Moment hierarchy for the spin-1/2 Heisenberg model on the kagome lattice with fully connected hexagons, J = (0.6, 1, −1)

Spins 1/2 sit on the infinite kagome lattice with fully connected hexagons. Its 2D cell has three sites (A1 to A3), and A2(0,−1) is A2 shifted by (0,−1) cells. Each cell's 15 bonds form three symmetry classes:
class 1, J₁ = 0.6: A1–A2, A1–A2(0,−1), A1–A3, A1–A3(1,−1), A2–A3, A2–A3(1,0) (making a connected net)
class 2, J₂ = 1: A1–A2(−1,0), A1–A2(1,−1), A1–A3(1,0), A1–A3(0,−1), A2–A3(0,1), A2–A3(1,−1) (second neighbours, making separate nets)
class 3, J₃ = −1: A1–A1(1,0), A2–A2(1,−1), A3–A3(0,1) (diameters of the hexagons, making chains)
H = Σ J Sᵢ·Sⱼ counts each bond once, with ħ = 1. Bound the ground-state energy per site, e.

Bounds and proved ranges are rounded outwards (lower ends down, upper ends up), and a tiny safety margin can shift even round values. Gaps and percentages come from the printed numbers.

Let c₁, c₂, c₃ be the means of ⟨S·S⟩ over each class. Then e = 1.2 c₁ + 2c₂ − c₃. Adding angular momenta shows −c₃ ≥ −1/4 on a bond, 2c₁ + c₂ ≥ −3/4 on a triangle (A1, A3, A2(−1,0)) and 3c₂ ≥ −3/4 on a triangle (A1, A2(−1,0), A3(0,−1)). Multiplying by 1, 0.6 and 7/15 and summing gives e ≥ −1.0500.

Any state bounds e from above. These repeat a unit along the given cell vectors, perhaps with commuting or disjoint gates on top, so that interval arithmetic can evaluate them on the infinite lattice.
optimized unit | repeated by | e ≤
three unentangled spins | (1,0) (0,1) | −0.65 + 10⁻⁶
three spins with 15 commuting gates exp(−iθSᶻSᶻ), one a bond, in local axes | (1,0) (0,1) | −0.7344
one 15-site cluster | (2,−3) (1,1) | −0.7047
one 15-site cluster joined by three 4-site and one 3-site gate | (2,−3) (1,1) | −0.7312

The matrix ⟨P†Q⟩ over any list of operators is positive semidefinite in every state. A ground state averaged over symmetries keeps its energy, so entries can be equated under translations and 12 point operations, and many vanish or coincide by spin symmetries and time reversal. Optimizing over the remaining entries, or moments, is a semidefinite program, whose dual certificate is verified in interval arithmetic. The list is centred on A1, with 1 included, and reach is the sum of an operator's sites' distances from the centre, in bonds. For example, with A1, A2, A2(−1,0) as sites 0 to 2, the matrix's real part, summed over components, includes
P \ Q | S₀ | S₁ | S₂ | iS₀×S₁ | iS₀×S₂
S₀ | 3/4 | c₁ | c₂ | −c₁ | −c₂
S₁ | c₁ | 3/4 | ⟨S₁·S₂⟩ | c₁ | 0
S₂ | c₂ | ⟨S₁·S₂⟩ | 3/4 | 0 | c₂
iS₀×S₁ | −c₁ | c₁ | 0 | 3/8 − (1/2)c₁ | (1/2)⟨S₁·S₂⟩
iS₀×S₂ | −c₂ | 0 | c₂ | (1/2)⟨S₁·S₂⟩ | 3/8 − (1/2)c₂

rung | operators added (how many) | moments | e ≥ | relative gap to −0.7344 | uncertified c₁, c₂, c₃ | seconds
1 | Sᵢ to reach 1 (11) | 9 | −1.9501 | 166% | −0.38, −0.38, 0.75 | <0.1
2 | Sᵢ to reach 2 (41) | 31 | −1.9501 | 166% | −0.38, −0.38, 0.75 | <0.1
3 | Sᵢ·Sⱼ on bonds to reach 3 (78) | 238 | −0.9609 | 31% | −0.20, −0.24, 0.24 | 0.1
4 | Sᵢ×Sⱼ on bonds to reach 2 (32) | 343 | −0.8503 | 16% | −0.16, −0.21, 0.23 | 0.2
5 | rank-2 SᵢSⱼ on bonds to reach 2 (32) | 343 | −0.8501 | 16% | −0.16, −0.21, 0.23 | 0.2
6 | products of spins two steps apart to reach 2 (159) | 1071 | −0.8222 | 12% | −0.15, −0.21, 0.22 | 1
7 | three-spin products to reach 2 (180) | 1071 | −0.8113 | 10% | −0.16, −0.20, 0.22 | 3
8 | Sᵢ to reach 4 (155); Sᵢ·Sⱼ on bonds to reach 5 (252); Sᵢ×Sⱼ on bonds to reach 4 (158); rank-2 SᵢSⱼ on bonds to reach 4 (158) | 6471 | −0.7984 | 8.7% | −0.16, −0.20, 0.22 | 74
Rank 2 is the symmetric traceless part of the tensor product, and pairs two steps apart get all three products. Three-spin products live on connected triples, as Sᵢ(Sⱼ·Sₖ) and Sᵢ·(Sⱼ×Sₖ). The levels of a bond require −c₃ ≥ −0.25, but rungs 1 and 2 have −0.75 and −0.75. Rung 3 has −0.24.

Starting from rung 7's −0.8113, each group of operators is either dropped or extended by one shell, and the extensions' gains were used to choose rung 8:
operators | e ≥ if dropped | next reach (how many) | moments | e ≥ if extended
Sᵢ | −0.8122 | 3 (89) | 2135 | −0.8067
Sᵢ·Sⱼ on bonds | −0.8179 | 4 (158) | 1671 | −0.8083
Sᵢ×Sⱼ on bonds | −0.8120 | 3 (78) | 1514 | −0.8060
rank-2 SᵢSⱼ on bonds | −0.8113 | 3 (78) | 1514 | −0.8113
products of spins two steps apart | −0.8261 | not run | – | –
three-spin products | −0.8222 | not run | – | –
Dropping products of spins two steps apart costs most, 0.0148 or 19% of that rung's gap. Of the extensions that were run, that of Sᵢ×Sⱼ on bonds gains most, 0.0053 or 6.9% of that rung's gap. Adding Sᵢ·Sⱼ on bonds gained 0.9892 at first, but only 0.0066 of that is lost by dropping them now.

Rung 8 raises the −1.0500 worked out above to −0.7984, with a separate certificate that isn't printed. So −0.7984 ≤ e ≤ −0.7344, which is 0.0844 to 0.1484 below the unentangled state's −0.65. Minimizing and maximizing a mean under rung 7 and e ≤ −0.7344 bounds it too.
symmetry-averaged mean | rung 8, uncertified | best trial state | proved range
c₁ | −0.155 | −0.145 | −0.206 to −0.082
c₂ | −0.196 | −0.165 | −0.234 to −0.135
c₃ | 0.220 | 0.231 | ≥ 0.137
S·S on A1–A1(0,1) (2 steps) | 0.200 | not run | ≥ 0.011
S·S on A1–A2(1,0) (2 steps) | −0.091 | not run | −0.160 to 0.058
S·S on A1–A1(1,−2) (3 steps) | 0.160 | not run | ≥ −0.449
S·S on A1–A1(0,2) (3 steps) | 0.170 | not run | not run
S·S on A1–A1(1,−3) (4 steps) | 0.158 | not run | not run

At other values of J₃, rung 7 and a state with commuting gates, its repeating unit and angles chosen afresh for each row, give these bounds, beside the rung's uncertified means:
J₃ | e ≥ | e ≤ | relative gap | c₁ | c₂ | c₃ | S·S on A1–A1(0,1)
−1.75 | −0.9819 | −0.9096 | 7.9% | −0.16 | −0.19 | 0.23 | 0.22
−1.5 | −0.9242 | −0.8507 | 8.6% | −0.16 | −0.19 | 0.23 | 0.21
−1.25 | −0.8673 | −0.7923 | 9.5% | −0.16 | −0.20 | 0.23 | 0.21
−0.75 | −0.7563 | −0.6770 | 12% | −0.16 | −0.20 | 0.22 | 0.19
−0.5 | −0.7029 | −0.6203 | 13% | −0.15 | −0.21 | 0.21 | 0.18
0 | −0.6043 | −0.5100 | 18% | −0.14 | −0.22 | 0.18 | 0.15